Temple's bound with a proved gap for a 15-site piece of the square lattice in the Hubbard model

The sites, with one orbital each, lie on a square grid:

     1   2   3
     4       5   6   7   8
 9  10  11  12  13  14  15

The 18 nearest-neighbour bonds are 1–2–3, 5–6–7–8, 9–10–…–15, 1–4, 3–5, 4–10, 5–12, 6–13, 7–14 and 8–15. The Hamiltonian is H = −Σ tᵢⱼhᵢⱼ + U Σ nᵢ↑nᵢ↓, where hᵢⱼ = Σσ (c†ᵢσ cⱼσ + h.c.) hops along a bond. The hopping tᵢⱼ is 0.5 on 11–12, and 1 on the other bonds, with U = 3.

With five electrons and total spin 1/2, this finite lattice model has 27,300 multiplets, with energies E₀ ≤ E₁ ≤ …. We bound E₀ from both sides, using only products of the Hamiltonian with vectors.

Bounds are rounded outwards: lower ones (including Temple's ρ) down, and upper ones (the mean energies) up. Differences and percentages come from the printed numbers.

Temple's inequality says that a state with mean energy m and variance σ² gives E₀ ≥ m − σ²/(ρ − m), provided that m < ρ ≤ E₁. It follows from ⟨(H − E₀)(H − ρ)⟩ ≥ 0. A Ritz value for E₁ is an upper bound, so it can't serve as ρ. But the repulsion is positive, so no level Eⱼ falls as U grows, and at U = 0 all are known. The one-electron levels are ±2.6672, ±2.0004, ±1.7362, ±1.4447, ±0.7737, ±0.6096, ±0.2505 and 0. Listing their occupations from the lowest up, the free doublets begin:

level | occupations | energy
E₀ | 221 | −11.0714
E₁ | 212 | −10.8072
E₂ | 2201 | −10.7799
E₃–E₄ | 2111 | −10.5157
E₅ | 2021 | −10.2515
E₆ | 2102 | −10.2242
E₇ | 122 | −10.1404
E₈ | 22001 | −10.1089
E₉ | 2012 | −9.9600
E₁₀ | 220001 | −9.9448
E₁₁–E₁₂ | 1211 | −9.8489

The free E₁ gives ρ = −10.808, but at U = 3 the best trial state has m = −10.250001, which is above it. So start from E₁₁ ≥ −9.849 and raise U in steps, with the start and the steps planned from the numerical low spectrum up to the final U. Eⱼ ≥ x means that at most j levels lie below x, so finding i of them in a window under x leaves at most j − i below the window, there and at all larger U. Residuals verify each value to 10⁻⁴ (1.7 s in all, without the planning).

U | known | eigenvalues found below that | conclusion
0.2 | E₁₁ ≥ −9.849 | −9.8586, −9.8757 | E₉ ≥ −9.876
0.55 | E₉ ≥ −9.876 | −9.8887, −9.9210, −9.9997, −10.0350 | E₅ ≥ −10.036
1.1 | E₅ ≥ −10.036 | −10.0530 | E₄ ≥ −10.054
1.35 | E₄ ≥ −10.054 | −10.0588 | E₃ ≥ −10.059
2.1 | E₃ ≥ −10.059 | −10.0794 | E₂ ≥ −10.080
2.9 | E₂ ≥ −10.080 | −10.0934 | E₁ ≥ −10.094

So ρ = −10.094 is valid at U = 3, whereas such a chain from E₈ or E₉ is estimated to end near −10.31 or −10.20. The trial states are Lanczos vectors grown from the free ground doublet, which has Σ⟨nᵢ↑nᵢ↓⟩ = 0.0180 + 0.0111 + 0.0163 + 0.0402 + 0.0494 + 0.0381 + 0.0462 + 0.0174 + 0.0051 + 0.0712 + 0.0076 + 0.0198 + 0.0316 + 0.0490 + 0.0182 = 0.4392, and so m ≈ −11.0714 + 3×0.4392. The tridiagonal matrix begins with −9.75, −2.41, −1.00, 1.71, −0.77 on its diagonal and 1.74, 2.96, 5.67, 5.01 beside it. Lehmann's bound is Temple's for the vector of the same Krylov space that makes it highest. Widths are shares of the 0.497 that m gains in all.

Lanczos steps | m ≥ E₀ | σ² | ρ − m | Temple | width | Lehmann | width
0 | −9.753 | 3.02 | −0.341 | no bound | – | no bound | –
1 | −10.1439 | 0.421 | 0.0499 | −18.6 | 1701% | −18.1 | 1601%
2 | −10.1954 | 0.201 | 0.1014 | −12.18 | 399% | −11.57 | 277%
3 | −10.220 | 0.0770 | 0.126 | −10.84 | 125% | −10.62 | 80%
4 | −10.232 | 0.0481 | 0.138 | −10.59 | 72% | −10.41 | 36%
6 | −10.2442 | 0.0155 | 0.1502 | −10.35 | 21% | −10.291 | 9.4%
8 | −10.247 | 0.00572 | 0.153 | −10.285 | 7.6% | −10.263 | 3.2%
10 | −10.2490 | 0.00227 | 0.1550 | −10.264 | 3.0% | −10.2544 | 1.1%
12 | −10.24959 | 0.00108 | 0.15559 | −10.2566 | 1.4% | −10.2518 | 0.44%
15 | −10.24986 | 0.000205 | 0.15586 | −10.2512 | 0.27% | −10.25034 | 0.097%
20 | −10.249956 | 0.000095 | 0.155956 | −10.25057 | 0.12% | −10.250031 | 0.015%
25 | −10.250001 | 0.000018 | 0.156001 | −10.25012 | 0.024% | −10.250015 | 0.0028%

Taking E₀ ≈ −10.250001, after six steps the upper bound is off by 0.0058 and Temple's by 0.10. The inequality allows the admixed states to sit at ρ, 0.156 above E₀, while their typical excitation energy σ²/(m − E₀) is 0.0155/0.0058 ≈ 2.7. The numerical E₁ ≈ −10.080 in place of ρ would narrow Temple's last bracket by a factor of 1.09. Temple's last bound is −10.25012, and Lehmann's best gives −10.250015 ≤ E₀ ≤ −10.250001. This doublet is nondegenerate, with the next at least 0.156001 higher.